Ising model on the two-leg ladder: how to share the energy among clusters

The infinite two-leg ladder consists of the integer points (x, y) with y = 0 or 1, with metric R² = x² + y². Each site has a spin σ = ±1, and H = Σ J σᵢσⱼ − Σ h σᵢ, counting each pair once, with couplings labelled by symmetry class.

class | R² | example | pairs per site
1 | 1 | (0,0) to (1,0) | 1
1′ | 1 | (0,0) to (0,1) | 1/2
3 | 4 | (0,0) to (2,0) | 1

Bound the ground-state energy per site, E₀, for (J₁, J₁′, J₃, h) = (5, 1, 1, 10), (8, 3, −2, 11) and (10, −1, −10, 5).

With spatial averages M = ⟨σ⟩ and C = ⟨σᵢσⱼ⟩, the energy per site is E = J₁C₁ + (1/2)J₁′C₁′ + J₃C₃ − hM. If a cluster's energy ε averages to E over its symmetry images, then E₀ ≥ min ε. Equal shares divide each coefficient by the number of such terms in the cluster. Optimized shares, from a linear program, move weight between terms that are congruent under the lattice's symmetries. Consistent marginals also allow differences of congruent products that are not in H, which average to zero too. Every bound is checked exactly on all states. The clusters need not be nested, and a site's letter also stands for its value.

sites | cluster | terms in M, C₁, C₁′, C₃ | states up to symmetry
4 | a (−1,0), b (0,0), c (1,0), d (0,1) | 4, 2, 1, 1 | 12
6 | a (0,0), b (1,0), c (2,0), d (0,1), e (1,1), f (2,1) | 6, 4, 3, 2 | 24
8 | a (−1,0), b (0,0), c (1,0), d (2,0), e (−1,1), f (0,1), g (1,1), k (2,1) | 8, 6, 4, 4 | 76
10 | a (−1,0), b (0,0), c (1,0), d (2,0), e (3,0), f (−1,1), g (0,1), k (1,1), l (2,1), m (3,1) | 10, 8, 5, 6 | 288
12 | a (−2,0), b (−1,0), c (0,0), d (1,0), e (2,0), f (3,0), g (−2,1), k (−1,1), l (0,1), m (1,1), o (2,1), p (3,1) | 12, 10, 6, 8 | 1072

The 4-site cluster can be checked by hand. The table below lists its states up to symmetry, with their sums of the terms in M, C₁, C₁′, C₃, and their energies.
For (5, 1, 1, 10), equal shares for (M, C₁, C₁′, C₃) are (−5/2, 5/2, 1/2, 1), which gives ε₁ ≥ −19/2. Adding 2d − 2b, which averages to 0, gives ε₁′ ≥ −11/2.
For (8, 3, −2, 11), equal shares are (−11/4, 4, 3/2, −2), which gives ε₂ ≥ −17. Adding (11/4)d − (11/4)b, which averages to 0, gives ε₂′ ≥ −23/2.
For (10, −1, −10, 5), equal shares are (−5/4, 5, −1/2, −10), which gives ε₃ ≥ −22. Adding (3/4)d − (3/4)b, which averages to 0, gives ε₃′ ≥ −41/2.

abcd | sums of its terms | 2ε₁ | 2ε₁′ | 4ε₂ | 2ε₂′ | 4ε₃ | 2ε₃′
++++ | 4, 2, 1, 1 | −7 | −7 | −14 | −7 | −22 | −11
+++− | 2, 2, −1, 1 | 1 | −7 | −4 | −13 | −8 | −7
++−+ | 2, 0, 1, −1 | −11 | −11 | −8 | −4 | 28 | 14
++−− | 0, 0, −1, −1 | −3 | −11 | 2 | −10 | 42 | 18
+−++ | 2, −2, −1, 1 | −19 | −11 | −68 | −23 | −88 | −41
+−+− | 0, −2, 1, 1 | −7 | −7 | −34 | −17 | −82 | −41
+−−+ | 0, 0, −1, −1 | −3 | 5 | 2 | 12 | 42 | 24
+−−− | −2, 0, 1, −1 | 9 | 9 | 36 | 18 | 48 | 24
−+−+ | 0, −2, 1, 1 | −7 | −7 | −34 | −17 | −82 | −41
−+−− | −2, −2, −1, 1 | 1 | −7 | −24 | −23 | −68 | −37
−−−+ | −2, 2, −1, 1 | 21 | 29 | 40 | 31 | 12 | 9
−−−− | −4, 2, 1, 1 | 33 | 33 | 74 | 37 | 18 | 9

For (5, 1, 1, 10), take σ = −1 only where x + y ≡ 0 mod 3 (6-site cell). Its moments (M, C₁, C₁′, C₃) are (1/3, −1/3, −1/3, −1/3), so E₀ ≤ −11/2. The table gives a lowest state of each cluster under equal shares, and its lower bounds. Gaps, in brackets, are relative to the ordering energy (a uniformly random configuration’s energy minus this one’s), 11/2. Consistent marginals gain nothing over optimized shares on these clusters.

sites | lowest state | equal | optimized
4 | +−++ | −19/2 (73%) | −11/2
6 | +−++−+ | −41/6 (24%) | −11/2
8 | ++−++−++ | −20/3 (21%) | −11/2
10 | ++−+++−+−+ | −94/15 (14%) | −11/2
12 | +++−+++−++−+ | −6 (9.1%) | −11/2

So E₀ = −11/2. On 4 sites equal shares pick +−++, which, averaged over the cluster's symmetries, gives ⟨b⟩ = −1 but ⟨d⟩ = 1, although these are congruent.

For (8, 3, −2, 11), take σ = −1 only where x + y ≡ 0 mod 2 (4-site cell). Its moments are (0, −1, −1, 1), so E₀ ≤ −23/2. Gaps, in brackets, are relative to the ordering energy, 23/2. Consistent marginals gain nothing over optimized shares on these clusters. An entry “same” repeats the bound to its left.

sites | lowest state | equal | optimized
4 | +−++ | −17 (48%) | −23/2
6 | +−++−+ | −73/6 (5.8%) | −23/2
8 | +−+−−+−+ | −23/2 | same
10 | +−+−+−+−+− | −23/2 | same
12 | +−+−+−−+−+−+ | −23/2 | same

So E₀ = −23/2.

For (10, −1, −10, 5), take σ = −1 only where x ≡ 0 mod 2 (4-site cell). Its moments are (0, −1, 1, 1), so E₀ ≤ −41/2. Gaps, in brackets, are relative to the ordering energy, 41/2. Consistent marginals gain nothing over optimized shares on these clusters.

sites | lowest state | equal | optimized
4 | +−++ | −22 (7.3%) | −41/2
6 | +−++−+ | −133/6 (8.1%) | −41/2
8 | +−+−+−+− | −41/2 | same
10 | +−+−++−+−+ | −43/2 (4.9%) | −41/2
12 | +−+−+−+−+−+− | −41/2 | same

So E₀ = −41/2.

The linear programs for the two largest clusters took 0.1 s on 10 sites and 1 s on 12 sites.